Classical spins with Kitaev, off-diagonal and pseudo-dipolar terms on the kagome lattice, with J₁, K₁, Γ₁ and P₂

The infinite kagome lattice consists of the integer points (x, y) with x and y not both even, with metric R² = x² + xy + y². Each site has a classical unit vector S in three dimensions, and each pair of class 1 has the energy J₁ S·S′ + K₁ S_γS′_γ − Γ₁ n_αn_β(S_αS′_β + S_βS′_α) and each pair of class 2 has the energy P₂(n·S)(n·S′). For the separation (x, y) from S to S′, n is the shortest integer vector along (x + y, −x, −y), γ is the axis on which n vanishes, and α, β are the axes on which n is not zero.

class | R² | example | pairs per site
1 | 1 | (1,0) to (0,1) | 2
2 | 3 | (−1,0) to (0,1) | 2

Bound the ground-state energy per site, E₀, for (J₁, K₁, Γ₁, P₂) = (−4, −3, 3, 1), (−4, −3, −1, 2), (2, 3, −3, −1) and (2, −4, −3, 2).

Decimal bounds are rounded outwards (lower ones down, upper ones up). Gaps come from the printed bounds.

The Luttinger–Tisza method relaxes |S| = 1 on every site to ⟨|S|²⟩ = 1 on average. The energy is then a quadratic form in Fourier modes, so E₀ ≥ min λ(k), where λ is the lowest eigenvalue of Λ = ½ Σ M e^(ik·r), summed over the separations r from one sublattice to another, with M the matrix of a bond S·MS′. Here k·r = ux + vy, and the sublattices are those of (0,1), (1,0) and (1,1). The nonzero upper entries are
Λ(1x,2x) = J₁ cos(u−v) + K₁ cos(u−v) + 4P₂ cos(u+v)
Λ(1x,2y) = Λ(1x,2z) = Λ(1y,2x) = Λ(1z,2x) = −2P₂ cos(u+v)
Λ(1x,3x) = Λ(1y,3y) = J₁ cos u + P₂ cos(u−2v)
Λ(1x,3y) = Λ(1y,3x) = Γ₁ cos u + P₂ cos(u−2v)
Λ(1x,3z) = Λ(1y,3z) = Λ(1z,3x) = Λ(1z,3y) = −2P₂ cos(u−2v)
Λ(1y,2y) = Λ(1z,2z) = J₁ cos(u−v) + P₂ cos(u+v)
Λ(1y,2z) = Λ(1z,2y) = Γ₁ cos(u−v) + P₂ cos(u+v)
Λ(1z,3z) = J₁ cos u + K₁ cos u + 4P₂ cos(u−2v)
Λ(2x,3x) = Λ(2z,3z) = J₁ cos v + P₂ cos(2u−v)
Λ(2x,3y) = Λ(2y,3x) = Λ(2y,3z) = Λ(2z,3y) = −2P₂ cos(2u−v)
Λ(2x,3z) = Λ(2z,3x) = Γ₁ cos v + P₂ cos(2u−v)
Λ(2y,3y) = J₁ cos v + K₁ cos v + 4P₂ cos(2u−v)

Symmetric points of the zone, with some exact eigenvalues, are:
k₁ = (0°, 0°): −J₁ − K₁ − Γ₁ − 9P₂, and eight more
k₂ = (90°, 0°): J₁ − Γ₁, 0 (×3), Γ₁ − J₁, and four more
k₃ = (−60°, 60°): (J₁ + K₁ + Γ₁ − 18P₂)/2, and eight more

For (−4, −3, 3, 1), the largest singular value of M is 7 in class 1 and 6 in class 2, so term by term E₀ ≥ −2·7 − 2·6 = −26.
In floating point, λ = −7.5433, −11.8990, −11 at the symmetric points. The least found is −11.8990, at k₂. A grid of N steps along each reciprocal period misses at most B(2π/N)²/8, where B sums bounds on Λ's second derivatives in those phases. With B = 43/2, the grids N = 8, 64, 8192 (refined only where needed, in interval arithmetic) each have the least λ = −11.89898, and so prove E₀ ≥ −13.6, −11.925, −11.8990, in 0.3 s. The eigenvector at (90°, 0°) would need |S|² = (0, 3/2, 3/2) on the sublattices.
Noncoplanar spins, optimized in the 12-site cell with periods (4,0), (0,4) (directions not listed), have energies per site, coupling by coupling, of (−3.8788, −2.8870, 0.1130, −4.7267) and E ≤ −11.3795. So −11.8990 ≤ E₀ ≤ −11.3795. Relative to the size of the upper bound, the gaps were 128% (terms) and 4.6% (Luttinger–Tisza).

For (−4, −3, −1, 2), the largest singular value of M is 7 in class 1 and 12 in class 2, so term by term E₀ ≥ −2·7 − 2·12 = −38.
Here λ = −11.3808, −18.4031, −22 at the symmetric points. The least found is −22, at k₃. With B = 77/2, the grids N = 8, 64, 8192 have the least λ = −21.2687, −21.9866, −22.0000, and so prove E₀ ≥ −24.3, −22.033, −22.0001, in 0.1 s.
Coplanar spins with periods (2,2), (−2,4), pointing along [1,−1,0] at (1,0), (3,0); [1,0,−1] at (0,1); [0,1,−1] at (1,1), (1,3); [−1,0,1] at (2,1), (0,3); [−1,1,0] at (1,2); [0,−1,1] at (3,1), have energies (−4/3, −1, −1/3, −18) and E = −62/3. So −22.0001 ≤ E₀ ≤ −62/3. The gaps were 84% (terms) and 6.5% (Luttinger–Tisza).

For (2, 3, −3, −1), the largest singular value of M is 5 in class 1 and 6 in class 2, so term by term E₀ ≥ −2·5 − 2·6 = −22.
Here λ = −9.6847, −9.8990, −10.5631 at the symmetric points. The least found is −10.5643, at k = (59.3°, −59.3°). With B = 41/2, the grids N = 8, 64, 8192 have the least λ = −10.4338, −10.5641, −10.56427, and so prove E₀ ≥ −12.1, −10.589, −10.5643, in 0.2 s. The eigenvector there would need |S|² in about the ratio 1 : 1 : 0.60 on the sublattices.
Noncoplanar spins, optimized in the 9-site cell with periods (2,2), (−2,4) (directions not listed), have energies (−1.8787, −1.1891, −0.9740, −6.4864) and E ≤ −10.5282. So −10.5643 ≤ E₀ ≤ −10.5282. The gaps were 109% (terms) and 0.34% (Luttinger–Tisza).

For (2, −4, −3, 2), the largest singular value of M is 5 in class 1 and 12 in class 2, so term by term E₀ ≥ −2·5 − 2·12 = −34.
Here λ = −13, −13.6847, −41/2 at the symmetric points. The least found is −41/2, at k₃. With B = 77/2, the grids N = 8, 64, 8192 have the least λ = −19.5603, −20.4851, −20.5000, and so prove E₀ ≥ −22.6, −20.532, −20.5001.
Coplanar spins with periods (2,2), (−2,4), pointing along [−1,1,0] at (1,0), (1,2); [1,0,−1] at (0,1), (2,1); [0,1,−1] at (1,1); [1,−1,0] at (3,0); [−1,0,1] at (0,3); [0,−1,1] at (3,1), (1,3), have energies (2/3, −4/3, −1, −18) and E = −59/3. So −20.5001 ≤ E₀ ≤ −59/3. The gaps were 73% (terms) and 4.2% (Luttinger–Tisza).